A particle in a polyiamond of 33 triangles

·· ·· ·· ▼A ▲B ·· ▲C ·· ·· ·· ·· ··
·· ·· ·· ▲D ▼E ▲F ▼G ▲H ·· ▲I ·· ··
▲J ▼K ▲L ▼M ▲N ▼O ▲P ▼Q ▲R ▼S ·· ··
▼T ·· ▼U ·· ▼V ▲W ▼X ▲Y ▼Z ▲a ▼b ▲c
·· ·· ·· ·· ·· ·· ·· ▼d ▲e ▼f ▲g ··

These equilateral triangles of side 1 are joined along their common edges. Bound the lowest eigenvalue λ₁ of the continuum −∇² with hard walls. Which corners limit the accuracy?

Bounds are rounded outwards (lower ones down, upper ones up), and the tabulated levels μ are rounded down. Gaps come from the printed bounds.

The area is 33√3/4, so Faber–Krahn gives λ₁ ≥ 1.271. Along the three lattice directions, chord lengths ℓ are at most (5, 5, 3) in O, P, Q and R; (5, 4, 3) in X, Y and Z; (5, 3, 3) in E, F, G, H, M and N. Each chord costs at least π²/ℓ², |∇ψ|² is 2/3 of the three squared derivatives' sum, and no triangle, listed or not, has a smaller Σ1/ℓ² than the first, so λ₁ ≥ (2π²/3)(1/25 + 1/25 + 1/9) ≥ 1.257.

Crouzeix–Raviart functions are linear on each triangle and match only at edge midpoints. Their lowest level μ obeys μu = 16u − 4s, where s sums u over the other edges of an edge's two triangles. By Collatz–Wielandt, the largest s/u for any positive u on the 37 inner edges bounds μ from below:

edge | u | s | s/u ≤
AB | 9 | 30 | 3.334
BE | 30 | 9 + 36 + 60 = 105 | 3.500
CG | 30 | 61 + 42 = 103 | 3.434
DE | 36 | 30 + 36 + 60 = 126 | 3.500
DM | 36 | 36 + 35 + 56 = 127 | 3.528
EF | 60 | 30 + 36 + 61 + 84 = 211 | 3.517
FG | 61 | 30 + 60 + 84 + 42 = 216 | 3.541
FO | 84 | 60 + 61 + 80 + 96 = 297 | 3.536
GH | 42 | 30 + 61 + 57 = 148 | 3.524
HQ | 57 | 42 + 88 + 72 = 202 | 3.544
IS | 13 | 43 | 3.308
JK | 6 | 2 + 16 = 18 | 3.000
JT | 2 | 6 | 3.000
KL | 16 | 6 + 35 + 15 = 56 | 3.500
LM | 35 | 36 + 16 + 15 + 56 = 123 | 3.515
LU | 15 | 16 + 35 = 51 | 3.400
MN | 56 | 36 + 35 + 80 + 47 = 198 | 3.536
NO | 80 | 84 + 56 + 47 + 96 = 283 | 3.538
NV | 47 | 56 + 80 + 29 = 165 | 3.511
OP | 96 | 84 + 80 + 88 + 87 = 339 | 3.532
PQ | 88 | 57 + 96 + 87 + 72 = 312 | 3.546
PX | 87 | 96 + 88 + 53 + 71 = 308 | 3.541
QR | 72 | 57 + 88 + 43 + 67 = 255 | 3.542
RS | 43 | 13 + 72 + 67 = 152 | 3.535
RZ | 67 | 72 + 43 + 67 + 55 = 237 | 3.538
VW | 29 | 47 + 53 = 100 | 3.449
WX | 53 | 87 + 29 + 71 = 187 | 3.529
XY | 71 | 87 + 53 + 67 + 44 = 251 | 3.536
YZ | 67 | 67 + 71 + 44 + 55 = 237 | 3.538
Yd | 44 | 71 + 67 + 18 = 156 | 3.546
Za | 55 | 67 + 67 + 28 + 33 = 195 | 3.546
ab | 28 | 55 + 33 + 8 = 96 | 3.429
af | 33 | 55 + 28 + 19 + 15 = 117 | 3.546
bc | 8 | 28 | 3.500
de | 18 | 44 + 19 = 63 | 3.500
ef | 19 | 33 + 18 + 15 = 66 | 3.474
fg | 15 | 33 + 19 = 52 | 3.467

So μ ≥ 16 − 4×39/11 = 20/11, from PQ, Yd, Za and af. Liu's bound 1/λ₁ ≤ 1/μ + (0.1893h)² allows for what such functions miss on triangles of side h. With h = 1 it gives λ₁ ≥ 1.706. From above, take a continuous piecewise linear ψ with these values on the lattice with h = 1/2, where dots lie on the wall:

             ·   ·   ·       ·
               ·   1   ·   ·   ·
                 ·   3   ·   4   ·       ·
               ·   6   9  10   8   ·   ·   ·
     ·   ·   ·   6  12  16  16  10   ·   1   ·
   ·   0   1   3   9  16  19  17  11   4   ·
 ·   0   ·   1   ·   9  15  17  15   9   ·   ·   ·
   ·   ·   ·   ·   ·   7  10  12  11   6   2   0   ·
     ·       ·       ·   ·   ·   6   6   4   ·   ·   ·
                               ·   3   3   1   ·
                                 ·   ·   ·   ·   ·

With Σψ² = 3697 and Σψψ′ = 9441 over neighbouring pairs, λ₁ ≤ 32(11091 − 9441)/(11091 + 9441) ≤ 2.572. On finer meshes, the same two methods give:

h | edges | μ | lower | upper | gap/upper | time
1/2 | 173 | 2.129 | 2.089 | 2.561 | 18% | 20 ms
1/4 | 742 | 2.2365 | 2.225 | 2.399 | 7.3% | 30 ms
1/8 | 3068 | 2.279 | 2.276 | 2.344 | 2.9% | 80 ms
1/16 | 12472 | 2.297 | 2.296 | 2.323 | 1.2% | 0.9 s (also bounding λ₂ to λ₅)

The finest mesh also proves λ₂ ≥ ρ = 4.04. For a normalized trial state u of energy Λ < ρ and a field σ with div σ = −Λu, let η² = ∫|σ − ∇u|². Lehmann–Goerisch gives 1/λ₁ ≤ 1/Λ + ρη²/(Λ²(ρ − Λ)).

degree | triangles | η² | lower | upper Λ | gap/upper | time
2 | 132 | 0.050 | 2.23 | 2.35 | 5.1% | 20 ms
4 | 132 | 0.0126 | 2.288 | 2.318 | 1.3% | 30 ms
2 | 328, graded | 0.0069 | 2.299 | 2.316 | 0.73% | 30 ms
4 | 524, graded | 6.0×10⁻⁵ | 2.30954 | 2.30969 | 0.0065% | 0.1 s

At a corner of angle θ, ψ grows as r to the power 180°/θ. With degree 4 and no grading, the small triangles that touch singular corners hold these shares of η²:

corner shared by | angle | exponent | share
BCEFG | 300° | 3/5 | 26.8%
HIQRS | 300° | 3/5 | 24.0%
RSZab | 300° | 3/5 | 20.7%
LMNUV | 300° | 3/5 | 16.7%
WXYd | 240° | 3/4 | 6.4%
abcfg | 300° | 3/5 | 2.9%
DKLM | 240° | 3/4 | 1.0%
ABDE | 240° | 3/4 | 0.9%
the other eight together | – | – | 0.3%

The rest of the mesh holds 0.3%.